Temple–Kato bounds from the top down for a linear rotor in an axial field

(a) A linear rotor has H = L² + V with V = (1/4) cos θ + 4 cos²θ, in units of its rotational constant. E₀ < E₁ < … are its levels with L_z = 1. Starting from a crude lower bound on E₂, enclose E₁ and then E₀.
(b) As in (a), with V = 2 cos θ + 4 cos²θ.
(c) As in (a), with V = 4 cos θ + 4 cos²θ.

Bounds are rounded outwards (lower ones down, upper ones up), and energy variances are rounded up. Gaps and percentages come from the rounded numbers as printed.

(a) Writing ψ = f(θ) sin θ e^(iϕ) turns H into −∇² + V on f, where ∇²f = f″ + 3f′ cot θ, with weight sin³θ, and V gains the constant 2. With c = cos θ ∈ [−1, 1] and the constant 2 included, V = 4c² + c/4 + 2.

Without V, level n is n(n + 3). Since
  V − 15/8 = 4c² + c/4 + 1/8 = 4(c + 1/32)² + 31/256 ≥ 0
min–max gives E₂ ≥ 10 + 15/8 = 95/8.

Write η for a state's mean energy and σ² for its variance. For χ = c, (H − 8)χ = 4c³ + c²/4 − 2c. Averaging over the normalized measure, ⟨cⁿ⁺²⟩/⟨cⁿ⟩ = (n + 1)/(n + 5) and odd moments vanish, so ⟨c²⟩ = 1/5, ⟨c⁴⟩ = 3/35 and ⟨c⁶⟩ = 1/21. Then
  ‖χ‖² = ⟨c²⟩ = 1/5
  (χ, (H − 8)χ) = ⟨4c⁴ + c³/4 − 2c²⟩ = 12/35 − 2/5 = −2/35
  ‖(H − 8)χ‖² = ⟨16c⁶ + 2c⁵ − 255c⁴/16 − c³ + 4c²⟩ = 16/21 − 153/112 + 4/5 = 47/240
so η₁ = 8 + (−2/35)/(1/5) = 54/7 and σ₁² = (47/240)/(1/5) − (2/7)² = 2111/2352. As (H − E₁)(H − 95/8) ≥ 0, E₁ ≥ 54/7 − (2111/2352)/(95/8 − 54/7) = 10483/1398 > 7.498.

Now E₁ ≥ 22/3 serves in Temple's inequality for the lowest level. For f = 1, (H − 2)f = 4c² + c/4. With the same moments,
  (f, (H − 2)f) = ⟨4c² + c/4⟩ = 4/5
  ‖(H − 2)f‖² = ⟨16c⁴ + 2c³ + c²/16⟩ = 48/35 + 1/80 = 155/112
so η = 2 + 4/5 = 14/5 and σ² = 155/112 − (4/5)² = 2083/2800. Thus E₀ ≥ 14/5 − (2083/2800)/(22/3 − 14/5) = 20075/7616 > 2.635.

Since E₀ ≤ 14/5, also (H − 14/5)(H − E₁) ≥ 0, and χ gives Kato's E₁ ≤ 54/7 + (2111/2352)/(54/7 − 14/5) = 65197/8256 < 7.897.

So 2.635 ≤ E₀ ≤ 2.800, a gap of 6.0% of the height above the bottom of the well (2.74). Numerically (uncertified) E₀ ≈ 2.7320. On the same scale the lower bound misses it by 3.5%, and the upper by 2.5%. The interval 7.498 ≤ E₁ ≤ 7.897, around the numerical 7.6530, is 8.1% of the numerical spacing.

(b) With c = cos θ ∈ [−1, 1] and the constant 2 included, V = 4c² + 2c + 2.

Without V, level n is n(n + 3). Since
  V − 7/4 = 4c² + 2c + 1/4 = 4(c + 1/4)² ≥ 0
min–max gives E₂ ≥ 10 + 7/4 = 47/4.

For χ = 1/5 + c − 2c²/5, (H − 8)χ = −8c⁴/5 + 16c³/5 + 6c²/5 − 8c/5 − 2/5. Averaging over the normalized measure, ⟨cⁿ⁺²⟩/⟨cⁿ⟩ = (n + 1)/(n + 5) and odd moments vanish, so ⟨c²⟩ = 1/5, ⟨c⁴⟩ = 3/35, ⟨c⁶⟩ = 1/21 and ⟨c⁸⟩ = 1/33. Then
  ‖χ‖² = ⟨4c⁴/25 − 4c³/5 + 21c²/25 + 2c/5 + 1/25⟩ = 12/875 + 21/125 + 1/25 = 194/875
  (χ, (H − 8)χ) = ⟨16c⁶/25 − 72c⁵/25 + 12c⁴/5 + 62c³/25 − 6c²/5 − 18c/25 − 2/25⟩ = 16/525 + 36/175 − 6/25 − 2/25 = −44/525
  ‖(H − 8)χ‖² = ⟨64c⁸/25 − 256c⁷/25 + 32c⁶/5 + 64c⁵/5 − 188c⁴/25 − 32c³/5 + 8c²/5 + 32c/25 + 4/25⟩ = 64/825 + 32/105 − 564/875 + 8/25 + 4/25 = 2096/9625
so η₁ = 8 + (−44/525)/(194/875) = 2218/291 and σ₁² = (2096/9625)/(194/875) − (110/291)² < 0.84. As (H − E₁)(H − 47/4) ≥ 0, E₁ ≥ 2218/291 − 0.84/(47/4 − 2218/291) > 7.4185.

Now E₁ ≥ 22/3 serves in Temple's inequality for the lowest level. For f = 1 − c/3 − c²/3, (H − 3)f = −4c⁴/3 − 2c³ + c²/3 + c − 1/3. With the same moments,
  ‖f‖² = ⟨c⁴/9 + 2c³/9 − 5c²/9 − 2c/3 + 1⟩ = 1/105 − 1/9 + 1 = 283/315
  (f, (H − 3)f) = ⟨4c⁶/9 + 10c⁵/9 − 7c⁴/9 − 22c³/9 + c²/9 + 10c/9 − 1/3⟩ = 4/189 − 1/15 + 1/45 − 1/3 = −337/945
  ‖(H − 3)f‖² = ⟨16c⁸/9 + 16c⁷/3 + 28c⁶/9 − 4c⁵ − 3c⁴ + 2c³ + 7c²/9 − 2c/3 + 1/9⟩ = 16/297 + 4/27 − 9/35 + 7/45 + 1/9 = 733/3465
so η = 3 + (−337/945)/(283/315) = 2210/849 and σ² = (733/3465)/(283/315) − (337/849)² < 0.078. Thus E₀ ≥ 2210/849 − 0.078/(22/3 − 2210/849) > 2.5865.

Since E₀ ≤ 2210/849, also (H − 2210/849)(H − E₁) ≥ 0, and χ gives Kato's E₁ ≤ 2218/291 + 0.84/(2218/291 − 2210/849) < 7.7894.

So 2.5865 ≤ E₀ ≤ 2.6031, a gap of 0.58% of the height above the bottom of the well (2.85). Numerically (uncertified) E₀ ≈ 2.59847. On the same scale the lower bound misses it by 0.42%, and the upper by 0.16%. The interval 7.4185 ≤ E₁ ≤ 7.7894, around the numerical 7.64172, is 7.4% of the numerical spacing. Note that η₁ ≈ 7.62199 lies below E₁, so it is no upper bound.

(c) With c = cos θ ∈ [−1, 1] and the constant 2 included, V = 4c² + 4c + 2.

Without V, level n is n(n + 3). Since
  V − 1 = 4c² + 4c + 1 = 4(c + 1/2)² ≥ 0
min–max gives E₂ ≥ 10 + 1 = 11.

For χ = 3/10 + c − 7c²/10, (H − 8)χ = −14c⁴/5 + 6c³/5 + 12c²/5 − 4c/5 − 2/5. Averaging over the normalized measure, ⟨cⁿ⁺²⟩/⟨cⁿ⟩ = (n + 1)/(n + 5) and odd moments vanish, so ⟨c²⟩ = 1/5, ⟨c⁴⟩ = 3/35, ⟨c⁶⟩ = 1/21 and ⟨c⁸⟩ = 1/33. Then
  ‖χ‖² = ⟨49c⁴/100 − 7c³/5 + 29c²/50 + 3c/5 + 9/100⟩ = 21/500 + 29/250 + 9/100 = 31/125
  (χ, (H − 8)χ) = ⟨49c⁶/25 − 91c⁵/25 − 33c⁴/25 + 83c³/25 + c²/5 − 16c/25 − 3/25⟩ = 7/75 − 99/875 + 1/25 − 3/25 = −262/2625
  ‖(H − 8)χ‖² = ⟨196c⁸/25 − 168c⁷/25 − 12c⁶ + 256c⁵/25 + 152c⁴/25 − 24c³/5 − 32c²/25 + 16c/25 + 4/25⟩ = 196/825 − 4/7 + 456/875 − 32/125 + 4/25 = 2636/28875
so η₁ = 8 + (−262/2625)/(31/125) = 4946/651 and σ₁² = (2636/28875)/(31/125) − (262/651)² < 0.207. As (H − E₁)(H − 11) ≥ 0, E₁ ≥ 4946/651 − 0.207/(11 − 4946/651) > 7.536.

Now E₁ ≥ 15/2 serves in Temple's inequality for the lowest level. For f = 1 − 2c/3, (H − 2)f = −8c³/3 + 4c²/3 + 4c/3. With the same moments,
  ‖f‖² = ⟨4c²/9 − 4c/3 + 1⟩ = 4/45 + 1 = 49/45
  (f, (H − 2)f) = ⟨16c⁴/9 − 32c³/9 + 4c²/9 + 4c/3⟩ = 16/105 + 4/45 = 76/315
  ‖(H − 2)f‖² = ⟨64c⁶/9 − 64c⁵/9 − 16c⁴/3 + 32c³/9 + 16c²/9⟩ = 64/189 − 16/35 + 16/45 = 32/135
so η = 2 + (76/315)/(49/45) = 762/343 and σ² = (32/135)/(49/45) − (76/343)² < 0.169. Thus E₀ ≥ 762/343 − 0.169/(15/2 − 762/343) > 2.189.

Since E₀ ≤ 762/343, also (H − 762/343)(H − E₁) ≥ 0, and χ gives Kato's E₁ ≤ 4946/651 + 0.207/(4946/651 − 762/343) < 7.637.

So 2.189 ≤ E₀ ≤ 2.222, a gap of 1.0% of the height above the bottom of the well (3.21). Numerically (uncertified) E₀ ≈ 2.2080. On the same scale the lower bound misses it by 0.59%, and the upper by 0.44%. The interval 7.536 ≤ E₁ ≤ 7.637, around the numerical 7.5960, is 1.9% of the numerical spacing.